Slowest relaxation of a stirred mixture of 3 species

N particles react by
2A ⇌ 2B, k = 2 forward, 18 back
A + B ⇌ 2B, k = 3 forward, 9 back
A + B ⇌ B + C, k = 3 forward, 3 back
A + C ⇌ 2B, k = 2 forward, 18 back
at rates k·nn′/N, or k·n(n − 1)/N for like reactants. Bound the master equation's least nonzero decay rate Δ, over all compositions, as N → ∞.

All bounds are rounded outwards (lower ones down, upper ones up). The percentage width comes from the printed bounds.

Write dp/dt = −Hp/N. Detailed balance holds at A:B:C = 3:1:3, so H is similar to a sum of positive terms hᵢⱼ, one for each pair of particles. Two particles: H = [[4,0,0,−36,0], [0,6,0,−18,−3], [0,0,2,−36,0], [−4,−3,−2,90,0], [0,−3,0,0,3]] on AA,AB,AC,BB,BC; and H = 0 on any other pair. So a pair term has norm at most 93.03.

Upper bounds. The fractions obey a′ = −4a² − 6ab − 2ac + 63b² + 3bc, b′ = 4a² + 3ab + 4ac − 81b², c′ = 3ab − 2ac + 18b² − 3bc. Near an equilibrium, linear observables are eigenfunctions up to an error of order 1/√N, so each nonzero eigenvalue x of the linearized dynamics is at least Δ. Among the species present, its matrix is minus the Jacobian. For absent species it is instead minus the rate matrix of one such particle in that background, which counts as lost when a reaction leaves two of them. For example, by composition A:B:C,
0:0:1 has [[2,0,0], [0,3,0], [0,0,0]], x(x − 2)(x − 3) = 0, so Δ ≤ 2.
3:1:3 has [[36,−117,3], [−39,153,−12], [3,−36,9]]/7, x(7x² − 198x + 315) = 0, so Δ ≤ (99 − 6√211)/7 ≤ 1.6922.

Lower bounds. H² sums products of pair terms that coincide (≥ 0), share one particle (T) or are disjoint (R ≥ 0). If T + tR ≥ κH for n particles and some fixed t, averaging over the n-subsets of N particles gives T + tR(n − 3)/(N − 3) ≥ κH(N − 2)/(n − 2). For large N the left side is at most H², so Δ ≥ κ/(n − 2). For n = 3, κ is the least generalized eigenvalue away from the zero mode. On the class of connected states on which H acts:
AAA,AAB,AAC,ABB,ABC,ACC,BBB,BBC,BCC: H = [[12,0,0,−36,0,0,0,0,0], [0,16,0,−18,−3,0,−108,0,0], [0,0,8,−36,0,0,0,−36,0], [−12,−6,−4,102,0,0,−54,−6,0], [0,−6,0,0,11,0,−108,−18,−6], [0,0,0,0,0,4,0,−36,0], [0,−4,0,−6,−2,0,270,0,0], [0,0,−4,−6,−3,−4,0,96,0], [0,0,0,0,−3,0,0,0,6]], T = [[96,0,0,−720,0,0,1944,216,0], [0,456,0,36,90,0,−19440,162,18], [0,0,40,−432,0,0,1944,−144,0], [−240,12,−48,2880,99,24,−14256,−990,0], [0,180,0,594,234,0,−19764,−198,−48], [0,0,0,216,0,8,0,−288,0], [72,−720,24,−1584,−366,0,48762,54,12], [72,54,−16,−990,−33,−32,486,1188,0], [0,18,0,0,−24,0,324,0,18]], κ = −1.619
That proves nothing.

Lower bounds on Δ as n grows. Knabe's version uses only the n-particle gap ε and the pair term's norm, and the other columns are κ/(n − 2):
n | largest matrix | gap ε of H ≥ | Knabe (ε − 93.03)/(n − 2) | t = 0 | t = 1 | t = 100 | seconds
3 | 9 | 2.822 | none | fails (≈ −1.6) | fails (≈ −1.6) | fails (≈ −1.6) | 0.01
4 | 14 | 4.014 | none | fails (≈ −1.1) | fails (≈ −0.97) | fails (≈ −0.28) | 0.02
5 | 20 | 4.963 | none | fails (≈ −0.82) | fails (≈ −0.62) | 0.316 | 0.02
7 | 35 | 6.983 | none | fails (≈ −0.53) | fails (≈ −0.22) | 1.08 | 0.02
10 | 65 | 10.83 | none | fails (≈ −0.31) | 0.152 | 1.55 | 0.04
15 | 135 | 19.21 | none | fails (≈ −0.11) | 0.535 | 1.677 | 0.1
25 | 350 | 37.99 | none | 0.112 | 0.912 | 1.6852 | 1

So 1.6852 ≤ Δ ≤ 1.6922, a width of 0.41% of the upper bound. A worst state (uncertified) at n = 25, t = 100 has mean composition 43:14:43%, against 43:14:43% for the best equilibrium above.